Glauber dynamics of the three-state Potts model on the square–octagon lattice

Every site of the square–octagon lattice (each site has 2 square bonds and 1 linking bond) has a colour a, b or c. A configuration's weight has a factor 2/5 per square bond with equal colours and 1/2 per linking bond with equal colours. At rate 1 each site is redrawn given the rest. Bound the generator's least nonzero decay rate Δ, for all large periodic systems whose sides are multiples of 6 cells.

All bounds and ranges are rounded outwards (lower limits down, upper ones up). The percentage width comes from the printed bounds.

Dobrushin's bound. A one-site difference between two coupled copies heals at rate 1. It spreads to a neighbour no faster than its influence, the total variation by which it changes that neighbour's law. So Δ ≥ 1 − Σ influence. Throughout, outside neighbours are treated as independent, even if shared or adjacent, which only adds cases. A site's law, as one neighbour (the partner) changes, with one row for each value of its odds, up to symmetry:
other neighbours | odds a:b:c without the partner | odds if the partner is a, b, c | influence
square bond:
square a, linking b | 4:5:10 | 8:25:50, 2:1:5, 4:5:4 | 33/104
square a, linking a | 1:5:5 | 2:25:25, 1:2:5, 1:5:2 | 3/8
linking bond:
square ab | 2:2:5 | 1:2:5, 2:1:5, 4:4:5 | 25/104
square aa | 4:25:25 | 2:25:25, 8:25:50, 8:50:25 | 25/83
Here 1 − (2·3/8 + 1·25/83) is about −0.051, so it fails.

Pairs. Minus the generator is a sum H of projectors hₓ = 1 − (conditional average over site x), which commute unless adjacent, so H² ≥ H + Σ{h,h′} over bonds. Also {h,h′} ≥ −c(h + h′), with c the two sites' maximal correlation given the rest. The largest distinct values:
bond | their odds without each other | joint weights | c²
square | 1:5:5, 1:5:5 | [[2,25,25], [25,50,125], [25,125,50]] | 9/64
linking | 4:25:25, 4:25:25 | [[16,200,200], [200,625,1250], [200,1250,625]] | 625/6889
So the largest c on each bond equals the largest influence, and this gains nothing on Dobrushin.

The coefficient of h may depend on the other sites, which h leaves alone. An exact check shows {h,h′} + ah + a′h′ ≥ 0 with these a, listed by the site's odds without its partner, for partner a, b, c:
square bond: 1:5:5 → 0.358, 0.378, 0.378; 4:5:10 → 0.292, 0.343, 0.299; 4:10:5 → 0.292, 0.299, 0.343; 5:4:10 → 0.343, 0.292, 0.299; 5:1:5 → 0.378, 0.358, 0.378; 10:4:5 → 0.299, 0.292, 0.343; 5:10:4 → 0.343, 0.299, 0.292; 10:5:4 → 0.299, 0.343, 0.292; 5:5:1 → 0.378, 0.378, 0.358
linking bond: 4:25:25 → 0.184, 0.316, 0.316; 25:4:25 → 0.316, 0.184, 0.316; 5:2:2 → 0.302, 0.178, 0.178; 25:25:4 → 0.316, 0.316, 0.184; 2:2:5 → 0.178, 0.178, 0.302; 2:5:2 → 0.178, 0.302, 0.178
Over its bonds, a site's a add up, for example, to 0.378 + 0.343 + 0.178 = 0.899 amid square ab, linking a; 0.378 + 0.343 + 0.178 = 0.899 amid square ac, linking a; 0.343 + 0.378 + 0.178 = 0.899 amid square ab, linking b; 0.299 + 0.299 + 0.302 = 0.9 amid square ac, linking b; 0.299 + 0.299 + 0.302 = 0.9 amid square ab, linking c; 0.343 + 0.378 + 0.178 = 0.899 amid square ac, linking c; 0.299 + 0.299 + 0.302 = 0.9 amid square bc, linking a. The largest possible sum is 0.9, so Δ ≥ 0.1.

Clusters. A semidefinite program shares the products in H² among the bonds and the connected sets of k sites, so that each set's Σb{h,h′} + Σah is ≥ 0 for every boundary. Then Δ ≥ 1 − Σa, summed over the sets that contain a site.
k | shapes | boundary cases | Δ ≥ (each a constant) | Δ ≥ (each a depends on the neighbours) | unknowns in the latter | seconds
2 | 2 | 66 | fails (≈ −0.051) | 0.101 | 45 | 0.1
3 | 2 | 363 | 0.107 | 0.180 | 167 | 5
Without the positive products of non-neighbours, k = 3 gives 0.160.

Upper bound. Δ ≤ ⟨H²⟩/⟨H⟩ for any test function. Take Σεₓuₓ, with u = 0, 1, −1 on a, b, c and ε alternating in sign. With dₓ = hₓuₓ, the ratio is 1 + 2Σ_bonds Re(ε*ε′)⟨dd′⟩/Σ_sites |ε|²⟨d²⟩. Each average lies between its extremes over all boundary conditions of a surrounding patch:
patch | ⟨d²⟩ | ⟨dd′⟩ square | ⟨dd′⟩ linking | Δ ≤
6 sites (0.02 s) | 0.457 to 0.645 | 0.089 to 0.148 | 0.06 to 0.136 | 0.632
10 sites (0.06 s) | 0.514 to 0.615 | 0.103 to 0.141 | 0.078 to 0.116 | 0.539
12 sites (0.2 s) | 0.52 to 0.6 | 0.109 to 0.137 | 0.086 to 0.114 | 0.494
Per cell, the last is 1 + (−8·0.109 − 4·0.086)/(4·0.6). So 0.180 ≤ Δ ≤ 0.494, a width of 64% of the upper bound.